Gap of a valence-bond solid of spin 3

An infinite chain repeats the sites A, B, of spins 3, 3. H = Σhᵢ has P(4) + P(5) + P(6) on AB and 3P(4) + P(5) + 2P(6) on BA, where P(J) projects two neighbours on total spin J. Bound the bulk gap Δ.

All bounds are rounded outwards (lower ones down, upper ones up). The percentage width comes from the printed bounds, as does the factor after “at least”, which is rounded down.

The ground state Ω has n = 3, 3 spin-½ singlets on AB, BA, which caps J at 3, 3, and is unique by the AKLT argument. With x = Sᵢ·Sᵢ₊₁:
AB: J = 0, 1, 2, 3, 4, 5, 6 has x = −12, −11, −9, −6, −2, 3, 9, so h = (x + 12)(x + 11)(x + 9)(x + 6)(2x² − 26x + 75)/340200
BA: J = 0, 1, 2, 3, 4, 5, 6 has x = −12, −11, −9, −6, −2, 3, 9, so h = (x + 12)(x + 11)(x + 9)(x + 6)(51x² − 623x + 1520)/2494800

Upper bounds. The single mode ΣuᵢSᵢᶻΩ is orthogonal to Ω. Sᵢᶻ raises a bond's total spin J by at most 1, so the bond costs K|uᵢ − uᵢ₊₁|², with K the product of the top J's probability, the mean squared matrix element and the first penalty. Correlations are ⟨SᵢᶻSⱼᶻ⟩ = (Sᵢ+1)(Sⱼ+1)/3 times −n/(n+2) for each bond between.
bond | J: probability | squared element | K | −n/(n+2)
AB | 0: 1/7, 1: 12/35, 2: 12/35, 3: 6/35 | 3 → 4: 11/7 | 66/245 | −3/5
BA | 0: 1/7, 1: 12/35, 2: 12/35, 3: 6/35 | 3 → 4: 11/7 | 198/245 | −3/5
For uᵢ = (−1)ⁱ a cell has energy 1056/245 and squared norm 40, so Δ ≤ 132/1225. Optimizing a plane wave that alters Ω's matrix-product tensors on 1, 2 sites (24, 152 parameters, 0.2 s) gives Δ ≤ 0.0796, 0.0479 at a phase per cell of 0. On 1 site, waves with Sᶻ = 0, 1, 2 give 0.0796, 0.0796, 0.216.

On three sites the penalized spins of the two bonds overlap by 6j symbols. The lowest sectors of h₁ + h₂ with several states in which both bonds can be penalized:
sites | total spin | bond spins | overlaps | least nonzero level
ABA | 1 | 4 × 4 | [[3/14]] | 196E² − 784E + 561 = 0, E = (28 − √223)/14
ABA | 2 | 4,5 × 4,5 | [[1/2,1/7], [1/7,1/42]] | 0.6080
ABA | 3 | 4,5,6 × 4,5,6 | [[97/154,17√11/154,3√13/154], [17√11/154,3/28,√143/924], [3√13/154,√143/924,1/924]] | 0.2328
ABA | 4 | 4,5,6 × 4,5,6 | [[9/22,13√429/462,√195/66], [13√429/462,23/84,√55/132], [√195/66,√55/132,1/132]] | 0.03924
ABA | 5 | 4,5,6 × 4,5,6 | [[−23/154,2√11/11,3√10/22], [2√11/11,1/2,√110/66], [3√10/22,√110/66,1/33]] | 0.4683
ABA | 6 | 4,5,6 × 4,5,6 | [[−13/22,1/√22,3√6/11], [1/√22,2/3,2√33/33], [3√6/11,2√33/33,1/11]] | 396E⁴ − 3564E³ + 10975E² − 13543E + 5670 = 0, E = 0.9271
BAB has the same least levels as ABA.
Over all sectors, listed or not, the nonzero levels are at least 0.0392 on ABA and BAB. As H² ≥ Σ(hᵢ + hᵢ₊₁)² − Σhᵢ², and h² is at most its largest weight times h, H² ≥ γH holds with γ, set by BA, equal to 0.0392 + 0.0392 − 3, which is not positive.

Lower bounds. Let εₘ be the least nonzero level of m consecutive terms with open ends. Terms more than 1 apart commute, so their products are ≥ 0, and ‖h‖ ≤ 3. Squaring the block and adding its translates, as Knabe did, then gives Δ ≥ (mεₘ − 3)/(m − 1), which no length below makes positive. More flexibly, a semidefinite program makes Σᵢⱼhᵢhⱼ/(m − |i − j|) − γΣhᵢ/m + Y⊗1 − 1⊗Y ≥ 0 on the block, where Y acts on the excited states of m − 1 terms, within each total spin. Over all translates Y cancels and only distant products are missing, so H² ≥ γH and Δ ≥ γ.
m | largest matrix | εₘ ≥ | its total spin and sites | unknowns in Y | γ | seconds
2 | 7 | 0.0392 | 4, ABA | 6 | fails (≈ −1.2) | 0.4
3 | 33 | 0.0355 | 2, BABA | 180 | fails (≈ −0.19) | 0.4
4 | 189 | 0.0413 | 4, ABABA | 5786 | 0.00577 | 59

What mattered at m = 4. Each version of that inequality is limited by a worst block state (uncertified), whose products at distance 0, 1, … add up to about the best γ, in units of its energy. With Y = 0 it has 17, 33, 33, 17% of its energy on successive terms (averaged over degenerate states), whereas Y forces equal shares, on average over where the block starts.
version | % of its energy in the leading parts of h | products by distance | γ
Y = 0 | AB(4): 56, BA(4): 25, AB(5): 10, BA(5): 7, the rest: 2 | 1.501, −1.975, 0.158, 0.012 | none
no products beyond distance 1 | AB(4): 36, AB(5): 25, BA(4): 19, BA(5): 17, the rest: 3 | 1.387, −1.849 | none
full | AB(4): 50, BA(4): 19, AB(5): 18, BA(5): 12, the rest: 1 | 1.3779, −1.6334, 0.2490, 0.0122 | 0.00577

So 0.00577 ≤ Δ ≤ 0.0479, a width of 88% of the upper bound. The bound from the best explicit u above is too high by a factor of at least 2.2.